A ferromagnet with one antiferromagnetic bond on a graph of seven sites and twelve bonds

For spins ½, Dᵢⱼ = 1/4 − Sᵢ·Sⱼ projects a pair on its singlet. Up to which K is the polarized state, of energy 0, a ground state?
  (a) H = D₁₂ + D₁₃ + D₁₄ + D₂₄ + D₂₅ + D₃₄ + D₃₅ + 4D₄₅ + D₄₆ + D₄₇ + D₅₆ − K·D₅₇
  (b) H = D₁₂ + 4D₁₄ + 2D₂₄ + 2D₂₅ + 2D₃₄ + 2D₃₅ + D₄₅ + 4D₄₆ + 4D₄₇ + 4D₅₆ + 4D₅₇ − K·D₁₃
  (c) H = D₁₂ + D₁₃ + D₂₄ + D₂₅ + D₃₄ + D₃₅ + D₄₅ + D₄₆ + D₄₇ + D₅₆ + D₅₇ − K·D₁₄
  (d) H = D₁₂ + D₁₃ + D₁₄ + 4D₂₄ + 2D₂₅ + 4D₃₄ + 2D₃₅ + 4D₄₆ + 4D₄₇ + 2D₅₆ + 2D₅₇ − K·D₄₅

Bounds are rounded outwards (lower ones down, upper ones up).

(a) By the octopus inequality of Caputo, Liggett and Richthammer, a star of positive couplings obeys Σᵢ JᵢDₖᵢ ≥ Σ JᵢJⱼDᵢⱼ/ΣJ, summed over the pairs of its ends, just as a star of conductances equals a mesh. Remove sites 6, 1, 2, 3 and 4 in turn:
  D₄₆ + D₅₆ ≥ (1/2)D₄₅, making (9/2)D₄₅
  D₁₂ + D₁₃ + D₁₄ ≥ (1/3)D₂₃ + (1/3)D₂₄ + (1/3)D₃₄, making (4/3)D₂₄ and (4/3)D₃₄
  (1/3)D₂₃ + (4/3)D₂₄ + D₂₅ ≥ (1/6)D₃₄ + (1/8)D₃₅ + (1/2)D₄₅, making (3/2)D₃₄, (9/8)D₃₅ and 5D₄₅
  (3/2)D₃₄ + (9/8)D₃₅ ≥ (9/14)D₄₅, making (79/14)D₄₅
  (79/14)D₄₅ + D₄₇ ≥ (79/93)D₅₇
So H ≥ (79/93 − K)D₅₇, whatever the number of flipped spins.

One flipped spin with amplitudes cᵢ has 2⟨ψ|Dᵢⱼ|ψ⟩ = (cᵢ − cⱼ)². Take the network's voltages, in reverse order: c₅ = 93, c₇ = 0,
  c₄ = (79c₅ + 14c₇)/93 = 79
  c₃ = (4c₄ + 3c₅)/7 = 85
  c₂ = (4c₄ + 3c₅ + c₃)/8 = 85
  c₁ = (c₂ + c₃ + c₄)/3 = 83
  c₆ = (c₄ + c₅)/2 = 86
Then 2⟨ψ|H|ψ⟩ = 2² + 2² + 4² + 6² + 8² + 6² + 8² + 4·14² + 7² + 79² + 7² − 93²K = 7347 − 8649K. The threshold is exactly K = 79/93 ≈ 0.8495.

Subtracting the mean of c leaves this unchanged, and makes the squared norm 43625 − 511²/7 = 6322. At K = 1, then, the ground-state energy is at least 79/93 − 1 = −14/93 ≥ −0.1506 and at most (7347 − 8649)/(2·6322) = −651/6322 ≤ −0.1029. Numerically (uncertified) it is −0.105.

(b) Remove sites 6, 7, 2, 4 and 5 in turn:
  4D₄₆ + 4D₅₆ ≥ 2D₄₅, making 3D₄₅
  4D₄₇ + 4D₅₇ ≥ 2D₄₅, making 5D₄₅
  D₁₂ + 2D₂₄ + 2D₂₅ ≥ (2/5)D₁₄ + (2/5)D₁₅ + (4/5)D₄₅, making (22/5)D₁₄ and (29/5)D₄₅
  (22/5)D₁₄ + 2D₃₄ + (29/5)D₄₅ ≥ (44/61)D₁₃ + (638/305)D₁₅ + (58/61)D₃₅, making (152/61)D₁₅ and (180/61)D₃₅
  (152/61)D₁₅ + (180/61)D₃₅ ≥ (6840/5063)D₁₃, making (172/83)D₁₃
So H ≥ (172/83 − K)D₁₃.

The voltages are c₁ = 83, c₃ = 0,
  c₅ = (45c₃ + 38c₁)/83 = 38
  c₄ = (22c₁ + 10c₃ + 29c₅)/61 = 48
  c₂ = (c₁ + 2c₄ + 2c₅)/5 = 51
  c₇ = (c₄ + c₅)/2 = 43
  c₆ = (c₄ + c₅)/2 = 43
Then 2⟨ψ|H|ψ⟩ = 32² + 4·35² + 2·3² + 2·13² + 2·48² + 2·38² + 10² + 4·5² + 4·5² + 4·5² + 4·5² − 83²K = 14276 − 6889K. The threshold is exactly K = 172/83 ≈ 2.0723.

The squared norm becomes 16936 − 306²/7 = 24916/7. At K = 3, then, the ground-state energy is at least 172/83 − 3 = −77/83 ≥ −0.9278 and at most (14276 − 20667)/(2·(24916/7)) ≤ −0.8977. Numerically it is −0.903.

(c) Remove sites 6, 7, 2, 3 and 5 in turn:
  D₄₆ + D₅₆ ≥ (1/2)D₄₅, making (3/2)D₄₅
  D₄₇ + D₅₇ ≥ (1/2)D₄₅, making 2D₄₅
  D₁₂ + D₂₄ + D₂₅ ≥ (1/3)D₁₄ + (1/3)D₁₅ + (1/3)D₄₅, making (7/3)D₄₅
  D₁₃ + D₃₄ + D₃₅ ≥ (1/3)D₁₄ + (1/3)D₁₅ + (1/3)D₄₅, making (2/3)D₁₄, (2/3)D₁₅ and (8/3)D₄₅
  (2/3)D₁₅ + (8/3)D₄₅ ≥ (8/15)D₁₄, making (6/5)D₁₄
So H ≥ (6/5 − K)D₁₄.

The voltages are c₁ = 10, c₄ = 0,
  c₅ = (4c₄ + c₁)/5 = 2
  c₃ = (c₁ + c₄ + c₅)/3 = 4
  c₂ = (c₁ + c₄ + c₅)/3 = 4
  c₇ = (c₄ + c₅)/2 = 1
  c₆ = (c₄ + c₅)/2 = 1
Then 2⟨ψ|H|ψ⟩ = 6² + 6² + 4² + 2² + 4² + 2² + 2² + 1² + 1² + 1² + 1² − 10²K = 120 − 100K. The threshold is exactly K = 6/5 = 1.2.

The squared norm becomes 138 − 22²/7 = 482/7. At K = 2, then, the ground-state energy is at least 6/5 − 2 = −4/5 = −0.8 and at most (120 − 200)/(2·(482/7)) = −140/241 ≤ −0.5809. Numerically it is −0.637.

(d) Remove sites 6, 7, 1, 2 and 3 in turn:
  4D₄₆ + 2D₅₆ ≥ (4/3)D₄₅
  4D₄₇ + 2D₅₇ ≥ (4/3)D₄₅, making (8/3)D₄₅
  D₁₂ + D₁₃ + D₁₄ ≥ (1/3)D₂₃ + (1/3)D₂₄ + (1/3)D₃₄, making (13/3)D₂₄ and (13/3)D₃₄
  (1/3)D₂₃ + (13/3)D₂₄ + 2D₂₅ ≥ (13/60)D₃₄ + (1/10)D₃₅ + (13/10)D₄₅, making (91/20)D₃₄, (21/10)D₃₅ and (119/30)D₄₅
  (91/20)D₃₄ + (21/10)D₃₅ ≥ (273/190)D₄₅, making (308/57)D₄₅
So H ≥ (308/57 − K)D₄₅.

The voltages are c₄ = 57, c₅ = 0,
  c₃ = (13c₄ + 6c₅)/19 = 39
  c₂ = (13c₄ + 6c₅ + c₃)/20 = 39
  c₁ = (c₂ + c₃ + c₄)/3 = 45
  c₇ = (2c₄ + c₅)/3 = 38
  c₆ = (2c₄ + c₅)/3 = 38
Then 2⟨ψ|H|ψ⟩ = 6² + 6² + 12² + 4·18² + 2·39² + 4·18² + 2·39² + 4·19² + 4·19² + 2·38² + 2·38² − 57²K = 17556 − 3249K. The threshold is exactly K = 308/57 ≈ 5.4035.

The squared norm becomes 11204 − 256²/7 = 12892/7. At K = 6, then, the ground-state energy is at least 308/57 − 6 = −34/57 ≥ −0.5965 and at most (17556 − 19494)/(2·(12892/7)) ≤ −0.5261. Numerically it is −0.534.